Closing an energy window from both sides: the valence electrons of CN⁺ at 2.30 Å

CN⁺, with its nuclei 2.30 Å apart along z. We keep 8 electrons in 8 localized RHF/cc-pVTZ orbitals, and freeze the other 4. Filled in the mean field: 1 = s(N), 2 = s(C), 3 = πx(C–N), 4 = πy(C–N). Empty: 5 = πx*(C–N), 6 = πy*(C–N), 7 = pz(C), 8 = pz(N).

H = Σ h_pq E_pq + ½ Σ (pq|rs)(E_pq E_rs − δ_qr E_ps), where E_pq = a_p†a_q + b_p†b_q, and a and b annihilate up and down electrons. Our bounds are for this finite model, defined by these rounded integrals, with h_pq = h_qp, (pq|rs) = (qp|rs) = (rs|pq) and all others zero. Repulsion integrals under 10 were replaced by their mean field. All energies are in millihartree.
h11 = −4385, h22 = −3477, h33 = −3596, h44 = −3596, h55 = −3300, h66 = −3300, h77 = −3170, h88 = −3956, h12 = −42, h17 = 102, h18 = 150, h27 = −226, h28 = 55, h35 = 368, h46 = 368, h78 = 62
(11|11) = 697, (11|22) = 235, (11|33) = 536, (11|44) = 536, (11|55) = 359, (11|66) = 359, (11|77) = 249, (11|88) = 692, (22|22) = 617, (22|33) = 320, (22|44) = 320, (22|55) = 491, (22|66) = 491, (22|77) = 596, (22|88) = 238, (33|33) = 478, (33|44) = 439, (33|55) = 391, (33|66) = 365, (33|77) = 320, (33|88) = 520, (44|44) = 478, (44|55) = 365, (44|66) = 391, (44|77) = 320, (44|88) = 520, (55|55) = 469, (55|66) = 429, (55|77) = 467, (55|88) = 354, (66|66) = 469, (66|77) = 467, (66|88) = 354, (77|77) = 621, (77|88) = 253, (88|88) = 743
(13|13) = 96, (14|14) = 96, (15|15) = 40, (16|16) = 40, (18|18) = 141, (23|23) = 32, (24|24) = 32, (25|25) = 88, (26|26) = 88, (27|27) = 123, (34|34) = 19, (35|35) = 170, (36|36) = 13, (37|37) = 10, (38|38) = 26, (45|45) = 13, (46|46) = 170, (47|47) = 10, (48|48) = 26, (56|56) = 20, (57|57) = 23, (58|58) = 12, (67|67) = 23, (68|68) = 12
(11|17) = −46, (11|18) = −10, (11|27) = 44, (11|28) = −27, (11|35) = −201, (11|46) = −201, (11|78) = 11, (22|17) = 26, (22|18) = −38, (22|28) = 31, (22|35) = 157, (22|46) = 157, (33|17) = −24, (33|18) = −16, (33|27) = 34, (33|28) = −10, (33|35) = −106, (33|46) = −92, (44|17) = −24, (44|18) = −16, (44|27) = 34, (44|28) = −10, (44|35) = −92, (44|46) = −106, (55|18) = −23, (55|27) = 12, (55|28) = 15, (55|35) = 58, (55|46) = 48, (66|18) = −23, (66|27) = 12, (66|28) = 15, (66|35) = 48, (66|46) = 58, (77|17) = 26, (77|18) = −43, (77|28) = 26, (77|35) = 136, (77|46) = 136, (88|17) = −43, (88|27) = 46, (88|28) = −30, (88|35) = −189, (88|46) = −189, (88|78) = 12
(12|18) = −10, (12|27) = 10, (13|15) = −62, (13|57) = 10, (14|16) = −62, (14|67) = 10, (17|35) = 30, (17|46) = 30, (18|27) = −13, (18|35) = −15, (18|46) = −15, (18|78) = −10, (23|25) = 53, (24|26) = 53, (27|35) = −14, (27|46) = −14, (28|35) = 24, (28|46) = 24, (34|56) = 13, (35|46) = 145, (36|45) = 13, (37|57) = 13, (38|58) = −16, (47|67) = 13, (48|68) = −16

We want a narrow window on the energy E of the lowest singlet. Is the lower bound or the trial state more at fault? The variational 2-RDM (two-electron reduced density matrix) lower bound, or bootstrap, is a semidefinite program. Its unknowns are the one- and two-body moments (expectation values), and it minimizes ⟨H⟩ under conditions that the true state meets. The moments that it finds, the minimizer, need not be those of any state. They can be taken real, and averaged over spin rotations and the changes of orbitals' signs that leave H unchanged. We start with the sum rules ⟨N⟩ = 8, ⟨E_pq N⟩ = 8⟨E_pq⟩ and ⟨S²⟩ = 0, and with ⟨O†O⟩ ≥ 0 for every O that removes two electrons (the P condition), adds two (Q) or moves one (G). At each step we try further conditions, going on to larger ones, up to a limit, if none gains much. We shortlist them by their results, and from that list keep the cheapest that gains at least half as much as the best. We then try some larger trial states, and take the smallest that would gain more than that condition did. As if full CI were out of reach, we allow at most 1499 coefficients.

For orbital 1, say, α1 = a1†a1, β1 = b1†b1, α1′ = 1 − α1, S1 is its spin, and z1 and s1 project on zero and single occupation. A configuration lists the number of electrons in each orbital. The upper bound comes from a cheap configuration-interaction (CI) trial state, here CI in the configurations 22110011, 22011011, 22100111, 22110002, 22001111, 22110020, 20112011 and 20110211, at −19148.642. Its main configurations, with their weights rounded down, are 22110011 74.4%, 22110002 8.1%, 22011011 6.9%, 22100111 6.9%, 22110020 1.6%, 20112011 0.82%. We start from the minimizer's likeliest configuration, and add others, now and later, in order of their gains in perturbation theory. Numbers are computed in floating point unless they are called proved. Proved bounds are rounded outwards. Unproved energies and gains can be off by 1 in their last digit, as we round them so that they add up. Working uses the printed numbers, an expectation value given without working uses the unrounded moments, and a 0 may be a small number rounded.

Step 1. P, Q and G give −19294.439, which leaves a gap of 145.797. We show a few of the moments, rounded, in units of 10⁻⁴. We mostly pick ones that differ a lot from the trial state's, or that a test below depends on.
moment | meaning | trial state | minimizer
s3 | πx(C–N) singly occupied | 9300 | 4398
z2 | s(C) empty | 165 | 1228
S2·S7 | spin correlation of s(C) and pz(C) | 0 | 466
S2·S8 | spin correlation of s(C) and pz(N) | 0 | −641
S3·S4 | spin correlation of πx(C–N) and πy(C–N) | −6451 | −2253
E53 | an electron from πx(C–N) to πx*(C–N) | −2255 | −116
E64 | an electron from πy(C–N) to πy*(C–N) | −2255 | −116
Against the trial state, the minimizer changes the terms of H that move no electrons by +256.80. Among the others, it saves most on moving an electron from πx(C–N) to πx*(C–N) (−74.12), then an electron from πy(C–N) to πy*(C–N) (−74.12), then a pair from πx(C–N) to πx*(C–N) (−45.10).

Erdahl's T1 condition is ⟨O†O + OO†⟩ ≥ 0 for any sum O of products of three annihilators. The three-body terms cancel. T2 is like T1, but for products of a creator followed by two annihilators. The negative eigenvalues of the whole T1 matrix, over spin orbitals, add up to −25811 in those units, with most weight on products of the orbitals 256 (5%), 278 (5%), 258 (4%) and 268 (4%). Those of T2 add up to −111933, led by 2†28 (2%), 2†27 (2%), 8†78 (2%) and 5†35 (2%).

To find the numbered tests, we scan thousands of simple inequalities at the minimizer, and pick a few that it breaks, favouring short ones with a large estimated gain.

(1) W = S2·S8 − S2·S7 vanishes unless s(C) has an unpaired electron. If only orbital 8 has one too, W ≥ −¾, and if only 7 has, W ≥ −¼. If both have, W is 0 in the quartet and ±½√3 in the doublets. So, rounding down, W ≥ −⅞ s2.
⟨⅞ s2 + S2·S8 − S2·S7⟩ = ⅞(360) + (−641) − 466 = −792, which is impossible. The trial state gives 0.

(2) The spin of pz(C) can couple to s(C) only while that holds one electron, and S2·S7 is −¾ in a singlet and ¼ in a triplet. So S2·S7 ≤ ¼ s2.
⟨¼ s2 − S2·S7⟩ = ¼(360) − 466 = −376, which is impossible. The trial state gives 0.

Braces limit O to some orbitals. Doublet or quartet limits O to that spin. We can ask that a few orbitals have a positive reduced density matrix, with only the electron numbers and spins that the other orbitals can complete. Its higher moments are new unknowns, shared with any other condition on those orbitals.
A condition's cost is its number of Lagrange multipliers: one for an equation or inequality, and r(r + 1)/2 for each spin block with r rows, which makes 6304 for P, Q and G. Its least eigenvalue is that of its matrix at the current minimizer, in the moments' units, with a row for each distinct product of operators. Its gain is the rise in the bound when we add it and solve again. A density matrix has a row for each allowed state. Higher moments are chosen to make the least eigenvalue as large as possible, even where kept conditions share them.
To search for good orbitals for a type of condition, we estimate the gains of many choices, solve with up to three of the most promising, and list the best. Other candidates may just take the orbitals of a numbered test. In all we solve with 10 conditions, and list 7.
condition | cost | least eigenvalue | gain
(2) alone | 1 | – | 5.747
(2) for every choice of orbitals | 56 | – | 6.255
density matrix of {2,7,8} | 105 | −57 | 14.482
(1) for every choice of orbitals | 336 | – | 5.805
T2 on {2,7,8} | 423 | −656 | 9.409
T1 on {2,3,4,5,6} | 875 | −556 | 10.481
quartet T2 on {2,4,6,7,8} | 1275 | −524 | 10.551
We keep the density matrix of {2,7,8}, and the gap falls to 131.315.

We can also lower the upper bound. The trial state has 14 coefficients, one for each spin-adapted configuration, and we try some with more.
trial state | coefficients | fall in energy
the same CI with 22011020 and 22100120 added | 16 | 17.317
CI with a fixed number of electrons in each group of orbitals (2 in {1}, 2 in {2}, 1 in {3,5}, 1 in {4,6}, 2 in {7,8}) | 16 | 14.256
the same CI with 22011020, 22100120, 22001102, 20211011 and 20120111 added | 21 | 30.983
the same CI with 22011020, 22100120, 22001102, 20211011, 20120111, 20110022, 20112002 and 20110202 added | 24 | 34.127
We move to the same CI with 22011020 and 22100120 added, at −19165.959, and the gap falls to 113.998.

Step 2. The unit is now 10⁻³.
moment | meaning | trial state | minimizer
s3 | πx(C–N) singly occupied | 914 | 512
z1 | s(N) empty | 0 | 22
S1·S7 | spin correlation of s(N) and pz(C) | 0 | −4
S3·S4 | spin correlation of πx(C–N) and πy(C–N) | −621 | −268
E53 | an electron from πx(C–N) to πx*(C–N) | −256 | −25

The negative eigenvalues of T1 add up to −1893, led by 256 (6%), 258 (5%), 268 (5%) and 235 (4%). Those of T2 add up to −8054, led by 5†35 (2%), 6†46 (2%), 5†46 (2%) and 6†35 (2%).

(3) The spin of s(N) can't pair fully with s(C), πx*(C–N), πy*(C–N) and pz(C) at once. They have spin j ≤ 2, and its product with a spin ½ is at least −(j + 1)/2. So S1·(S2 + S5 + S6 + S7) ≥ −(3/2) s1.
⟨(3/2) s1 + S1·S2 + S1·S5 + S1·S6 + S1·S7⟩ = (3/2)(3) + (−3) + (−2) + (−2) + (−4) = −6.5, which is impossible. The trial state gives 0.

(4) W = 2 S1·S2 + S1·S7 vanishes unless s(N) has an unpaired electron. If only orbital 2 has one too, W ≥ −3/2, and if only 7 has, W ≥ −¾. If both have, W is ¾ in the quartet and −¾ ± ½√3 in the doublets. So, rounding down, W ≥ −(13/8) s1.
⟨(13/8) s1 + 2 S1·S2 + S1·S7⟩ = (13/8)(3) + 2(−3) + (−4) ≈ −5.1, which is impossible. The trial state gives 0.

Three sets in braces give the orbitals for each of O's three factors.
We solve with 12 conditions, and list 8.
condition | cost | least eigenvalue | gain
(4) alone | 1 | – | 0.170
(3) alone | 1 | – | 0.331
(4) for every choice of orbitals | 336 | – | 0.201
T2 on {2,4,6} | 423 | −33 | 2.935
density matrix of {2,3,5,6} | 945 | −0.83 | 6.559
quartet T2 on {2,4,6,7,8} | 1275 | −34 | 2.271
quartet T2 on {2,3,4,5,6} | 1275 | −44 | 7.793
quartet T2 on {2,3,4,5,6,7}†{2,4,5,6}{3,4,5,6} | 1830 | −44 | 8.293
We keep the density matrix of {2,3,5,6}, and the gap falls to 107.439.

trial state | coefficients | fall in energy
the same CI with 20211011 and 20120111 added | 20 | 8.422
the same CI with 20211011, 20120111, 22001102 and 22001120 added | 22 | 17.103
multireference CISD (up to two electrons moved from 22110011 or 22011011) | 597 | 26.651
CISDT (up to three electrons moved from 22110011) | 1170 | 35.944
We move to the same CI with 20211011 and 20120111 added, at −19174.381, and the gap falls to 99.017.

Step 3. The unit is now 10⁻⁴.
moment | meaning | trial state | minimizer
s3 | πx(C–N) singly occupied | 9109 | 5461
z1 | s(N) empty | 0 | 211
z2 | s(C) empty | 264 | 715
S3·S4 | spin correlation of πx(C–N) and πy(C–N) | −6169 | −3127
E53E64 | electrons from πx(C–N) to πx*(C–N) and from πy(C–N) to πy*(C–N) | 248 | −1489
Against the trial state, the minimizer changes the terms of H that move no electrons by +162.26. Among the others, it saves most on moving two electrons from πx(C–N) and πy(C–N) to πx*(C–N) and πy*(C–N) (−53.23), then a pair from πy(C–N) to πy*(C–N) (−41.71), then an electron from πy(C–N) to πy*(C–N) (−28.40).

The negative eigenvalues of T1 add up to −15747, led by 256 (5%), 348 (5%), 258 (5%) and 245 (4%). Those of T2 add up to −76601, led by 6†46 (2%), 8†78 (2%), 5†35 (2%) and 5†46 (1%).

(5) This tests the amplitude for moving an electron from πy(C–N) to πy*(C–N) with the T2 operators u = b2†a2a4, v = b2†a2a6 and w = b6†a4a6, writing (u,v) for ⟨u†v + vu†⟩.
(u,u) = ⟨α2β2′α4 + α2′β2α4′⟩ = ⟨α2′ − α2′β2′ − α2′α4 + β2′α4⟩ = 1051 − 715 − 587 + 429 = 178
(v,v) = ⟨α2β2′α6 + α2′β2α6′⟩ = ⟨α2′ − α2′β2′ − α2′α6 + β2′α6⟩ = 1051 − 715 − 496 + 547 = 387
(w,w) = ⟨α4α6β6′ + α4′α6′β6⟩ = ⟨β6 + α4α6 − α4β6 − α6β6⟩ = 1605 + 12 − 330 − 992 = 295
(u,v) = ⟨−a6†a4α2′ + a6†a4β2′⟩ = −(−50) + 270 = 320
(u,w) = ⟨a2†b6†b2a6⟩ = −51
(v,w) = ⟨−a2†b6†b2a4⟩ = 321
For O = 3u − 3v + 2w, (O,O) = 9(178) + 9(387) + 4(295) − 18(320) + 12(−51) − 12(321) = −3959, which is impossible. The trial state gives 1782.

(6) The spin of πy(C–N) can couple to s(N) only while that holds one electron. So S1·S4 ≤ ¼ s1.
⟨¼ s1 − S1·S4⟩ = ¼(29) − 35 = −27.75, which is impossible. The trial state gives 0.

We solve with 12 conditions, and list 8.
condition | cost | least eigenvalue | gain
(6) alone | 1 | – | 0.087
(6) for every choice of orbitals | 56 | – | 0.265
density matrix of {2,4,6} | 105 | −32 | 6.135
T1 on {2}{4,6}{2,3,5,7,8} | 207 | −456 | 7.249
T2 on {2,4,6} | 423 | −292 | 2.898
quartet T2 on {2,3,4,5,6,7}†{2,5,6}{4,5,6} | 666 | −318 | 2.676
quartet T2 on {2,3,4,5,6,7}†{2,4,5,6}{3,4,5,6} | 1830 | −391 | 3.936
T2 on {1,2,4,6} | 2380 | −313 | 3.594
We keep the density matrix of {2,4,6}, and the gap falls to 92.882.

trial state | coefficients | fall in energy
the same CI with 22001102, 22001120, 20112020 and 20110220 added | 24 | 11.025
the same CI with 22001102, 22001120, 20112020, 20110220, 20102111, 20011211, 20110022, 20112002 and 20110202 added | 31 | 15.367
CI with no singly occupied orbital (DOCI) | 70 | −128.554
multireference CISD (up to two electrons moved from 22110011 or 22011011) | 597 | 18.229
We move to the same CI with 22001102, 22001120, 20112020 and 20110220 added, at −19185.406, and the gap falls to 81.857.

Step 4. The unit is now 10⁻³.
moment | meaning | trial state | minimizer
s3 | πx(C–N) singly occupied | 898 | 557
z1 | s(N) empty | 0 | 21
S3·S4 | spin correlation of πx(C–N) and πy(C–N) | −610 | −322
E53E64 | electrons from πx(C–N) to πx*(C–N) and from πy(C–N) to πy*(C–N) | −16 | −157
E71E87 | electrons from s(N) to pz(C) and from pz(C) to pz(N) | 0 | −104

The negative eigenvalues of T1 add up to −1428, led by 348 (6%), 245 (5%), 268 (5%) and 256 (4%). Those of T2 add up to −6928, led by 8†78 (2%), 5†35 (2%), 8†34 (2%) and 6†46 (2%).

(7) This tests the amplitude for moving an electron from s(N) to pz(N) with the T2 operators u = b1†a1b8, v = b1†a1b7 and w = β7a1.
(u,u) = ⟨α1β1′β8 + α1′β1β8′⟩ = ⟨α1′ − α1′β1′ − α1′β8 + β1′β8⟩ = 22 − 21 − 17 + 15 = −1, which is already impossible
(v,v) = ⟨α1β1′β7 + α1′β1β7′⟩ = ⟨α1′ − α1′β1′ − α1′β7 + β1′β7⟩ = 22 − 21 − 15 + 17 = 3
(w,w) = ⟨α1β7 + α1′β7⟩ = ⟨β7⟩ = 377
(u,v) = ⟨−b7†b8α1′ + b7†b8β1′⟩ = −1 + (−1) = −2
(u,w) = ⟨−b8†b1β7⟩ = −26
(v,w) = ⟨−b7†b1α1′⟩ = 2
For O = 17u + 6v + w, (O,O) = 289(−1) + 36(3) + 377 + 204(−2) + 34(−26) + 12(2) = −1072, which is impossible. The trial state gives 498.

We solve with 10 conditions, and list 6.
condition | cost | least eigenvalue | gain
T2 on {1,7}†{1}{7,8} | 46 | −7.3 | 0.684
T1 on {2}{4,6}{2,3,5,7,8} | 207 | −25 | 2.464
T2 on {1,7,8} | 423 | −9.7 | 1.054
density matrix of {1,2,7,8} | 945 | −0.55 | 6.040
quartet T2 on {4,5,6,7,8} | 1275 | −29 | 1.866
quartet T2 on {3,5,6,7,8}†{3,5,6,7,8}{4,5,6,7,8} | 2850 | −34 | 4.595
We keep the density matrix of {1,2,7,8}, and the gap falls to 75.817.

trial state | coefficients | fall in energy
the same CI with 20110022, 20112002, 20110202, 20102111, 20011211, 02110022, 02211011 and 02120111 added | 36 | 5.710
multireference CISD (up to two electrons moved from 22110011 or 22110002) | 513 | 8.127
multireference CISD (up to two electrons moved from 22110011, 22110002 or 22011011) | 650 | 12.348
CISDT (up to three electrons moved from 22110011) | 1170 | 16.497
We move to multireference CISD (up to two electrons moved from 22110011 or 22110002), at −19193.533, and the gap falls to 67.690.

Step 5.
moment | meaning | trial state | minimizer
s3 | πx(C–N) singly occupied | 908 | 571
S3·S4 | spin correlation of πx(C–N) and πy(C–N) | −645 | −332
E64 | an electron from πy(C–N) to πy*(C–N) | −104 | −28
E83E58 | electrons from πx(C–N) to pz(N) and from pz(N) to πx*(C–N) | 85 | 254
E84E68 | electrons from πy(C–N) to pz(N) and from pz(N) to πy*(C–N) | 85 | 211
Against the trial state, the minimizer changes the terms of H that move no electrons by +120.60. Among the others, it saves most on moving an electron from πy(C–N) to πy*(C–N) (−49.39), then an electron from πx(C–N) to πx*(C–N) (−43.74), then a pair from πx(C–N) to πx*(C–N) (−31.82).

The negative eigenvalues of T1 add up to −1181, led by 348 (8%), 245 (6%), 256 (5%) and 268 (5%). Those of T2 add up to −5784, led by 8†78 (3%), 5†35 (2%), 6†46 (2%) and 5†58 (1%).

(8) This tests the amplitude for moving an electron from πx(C–N) to πx*(C–N) with the T2 operators u = b8†a7a8, v = b5†a3a7 and w = b6†a4a7.
(u,u) = ⟨α7α8β8′ + α7′α8′β8⟩ = ⟨β8 + α7α8 − α7β8 − α8β8⟩ = 566 + 15 − 329 − 217 = 35
(v,v) = ⟨α3β5′α7 + α3′β5α7′⟩ = ⟨β5 − α3β5 + α3α7 − β5α7⟩ = 137 − 35 + 151 − 58 = 195
(w,w) = ⟨α4β6′α7 + α4′β6α7′⟩ = ⟨β6 − α4β6 + α4α7 − β6α7⟩ = 135 − 40 + 165 − 51 = 209
(u,v) = ⟨a8†b5†b8a3⟩ = 83
(u,w) = ⟨a8†b6†b8a4⟩ = 75
(v,w) = ⟨−a3†b6†b5a4⟩ = 15
For O = 3u − v − w, (O,O) = 9(35) + 195 + 209 − 6(83) − 6(75) + 2(15) = −199, which is impossible. The trial state gives 266. Mixing in 199/465 ≈ 43% of the trial state would repair it, so alone it can close at most that much of the gap.

We solve with 9 conditions, and list 6.
condition | cost | least eigenvalue | gain
(8) alone | 1 | – | 0.317
(8) with any coefficients | 6 | −19 | 0.326
T2 on {4,6,8} | 423 | −24 | 0.082
quartet T2 on {3,5,6,7,8}†{3,5,6,7,8}{4,5,6,7,8} | 2850 | −35 | 4.225
T1 on {2,3,4}{2,5,7,8}{3,4,5,6,7,8} | 3951 | −68 | 4.611
quartet T2 on {3,4,5,6,7,8} | 4095 | −52 | 5.387
We keep quartet T2 on {3,5,6,7,8}†{3,5,6,7,8}{4,5,6,7,8}, and the gap falls to 63.465.

trial state | coefficients | fall in energy
the same CI with 22001120, 20001122, 20112020 and 20110220 added | 517 | 4.128
multireference CISD (up to two electrons moved from 22110011, 22110002 or 22110020) | 576 | 4.408
CI with at most two singly occupied orbitals | 630 | −3.988
CISDT (up to three electrons moved from 22110011) | 1170 | 8.370
We move to multireference CISD (up to two electrons moved from 22110011, 22110002 or 22110020), at −19197.941, and the gap falls to 59.057.

Step 6.
moment | meaning | trial state | minimizer
s3 | πx(C–N) singly occupied | 908 | 488
z1 | s(N) empty | 3 | 14
S1·S4 | spin correlation of s(N) and πy(C–N) | 0 | 3
S3·S4 | spin correlation of πx(C–N) and πy(C–N) | −636 | −269
E53² | a pair from πx(C–N) to πx*(C–N) | 0 | −220

The negative eigenvalues of T1 add up to −878, led by 256 (7%), 268 (6%), 245 (5%) and 258 (5%). Those of T2 add up to −3255, led by 3†26 (2%), 5†35 (2%), 6†46 (2%) and 3†25 (2%).

(9) This tests the amplitude for moving two electrons from s(N) and pz(C) to πy(C–N) and πy*(C–N) with the T2 operators u = b1†a1b4, v = b6†a1b7 and w = b7†a1b6.
(u,u) = ⟨α1β1′β4 + α1′β1β4′⟩ = ⟨α1′ − α1′β1′ − α1′β4 + β1′β4⟩ = 15 − 14 − 11 + 9 = −1, which is already impossible
(v,v) = ⟨α1β6′β7 + α1′β6β7′⟩ = ⟨β7 + α1′β6 − α1′β7 − β6β7⟩ = 381 + 11 − 7 − 43 = 342
(w,w) = ⟨α1β6β7′ + α1′β6′β7⟩ = ⟨β6 − α1′β6 + α1′β7 − β6β7⟩ = 138 − 11 + 7 − 43 = 91
(u,v) = ⟨b4†b6†b7b1⟩ = −25
(u,w) = ⟨b4†b7†b6b1⟩ = −8
(v,w) = 0
For O = 15u + v + w, (O,O) = 225(−1) + 342 + 91 + 30(−25) + 30(−8) + 2(0) = −782, which is impossible. The trial state gives 474.

We solve with 14 conditions, and list 9. From a long list like this one we also drop some at random, but never the best of all.
condition | cost | least eigenvalue | gain
T1 on {2,3,4,5,6} | 875 | −19 | 1.427
density matrix of {1,4,6,7} | 945 | −0.20 | 1.229
density matrix of {1,3,5,7} | 945 | −0.18 | 1.252
T2 on {1,4,6,7} | 2380 | −7.2 | 0.805
quartet T2 on {3,4,5,6,7,8} | 4095 | −14 | 1.162
T1 on {2,4,6,8}{3,4,5,6}{4,5,6,7,8} | 4302 | −28 | 2.893
T1 on {2,3,4,5,6,7,8} | 6958 | −36 | 3.419
T1 on {1,2,6,7,8}{3,4,6,7,8}{4,5,6,7,8} | 8975 | −28 | 3.358
quartet T2 on {2,3,4,5,6,7,8} | 10878 | −35 | 4.293
We keep T1 on {2,4,6,8}{3,4,5,6}{4,5,6,7,8}, and the gap falls to 56.164.

trial state | coefficients | fall in energy
the same CI with 20001122, 20102102 and 20011202 added | 579 | 1.535
the same CI with 20001122, 20102102, 20011202, 20102111, 20011211, 02201111, 02021111, 20102120 and 20011220 added | 589 | 3.262
CISDT (up to three electrons moved from 22110011) | 1170 | 3.962
We move to the same CI with 20001122, 20102102, 20011202, 20102111, 20011211, 02201111, 02021111, 20102120 and 20011220 added, at −19201.203, and the gap falls to 52.902.

We stop here, at our limit of six steps.

T2′ extends T2 by letting each of its two squares add its own single annihilators, on any of the same orbitals, to O.
These six additions cost 9252. Leaving out each addition in turn would lose 0.000, 2.162, 1.848, 5.701, 2.779 and 2.893. So the density matrix of {2,7,8} could now be dropped. For comparison, with the last trial state, P, Q and G would leave 68.725 with all of T1 at a cost of 15792, or 39.619 with all of T2′ at a cost of 164856.

For the conditions that we kept, the Lagrange multipliers write H as a constant plus terms with nonnegative expectation values (a sum-of-squares certificate, too long to print). Rounding them and the trial state, checking in exact arithmetic and rounding the result outwards proves −19254.106 ≤ E ≤ −19201.203.
Evaluating the certificate in the trial state shows where the remaining gap is, rounded so as to add up: 4.822 in P, 6.460 in Q, 28.481 in G, 0.170 in the density matrix of {2,7,8}, 0.786 in the density matrix of {2,3,5,6}, 0.399 in the density matrix of {2,4,6}, 3.866 in the density matrix of {1,2,7,8}, 5.630 in quartet T2 on {3,5,6,7,8}†{3,5,6,7,8}{4,5,6,7,8} and 2.288 in T1 on {2,4,6,8}{3,4,5,6}{4,5,6,7,8}. Full CI, which is affordable here, gives −19205.851, so 4.648 of the gap is the trial state's own error.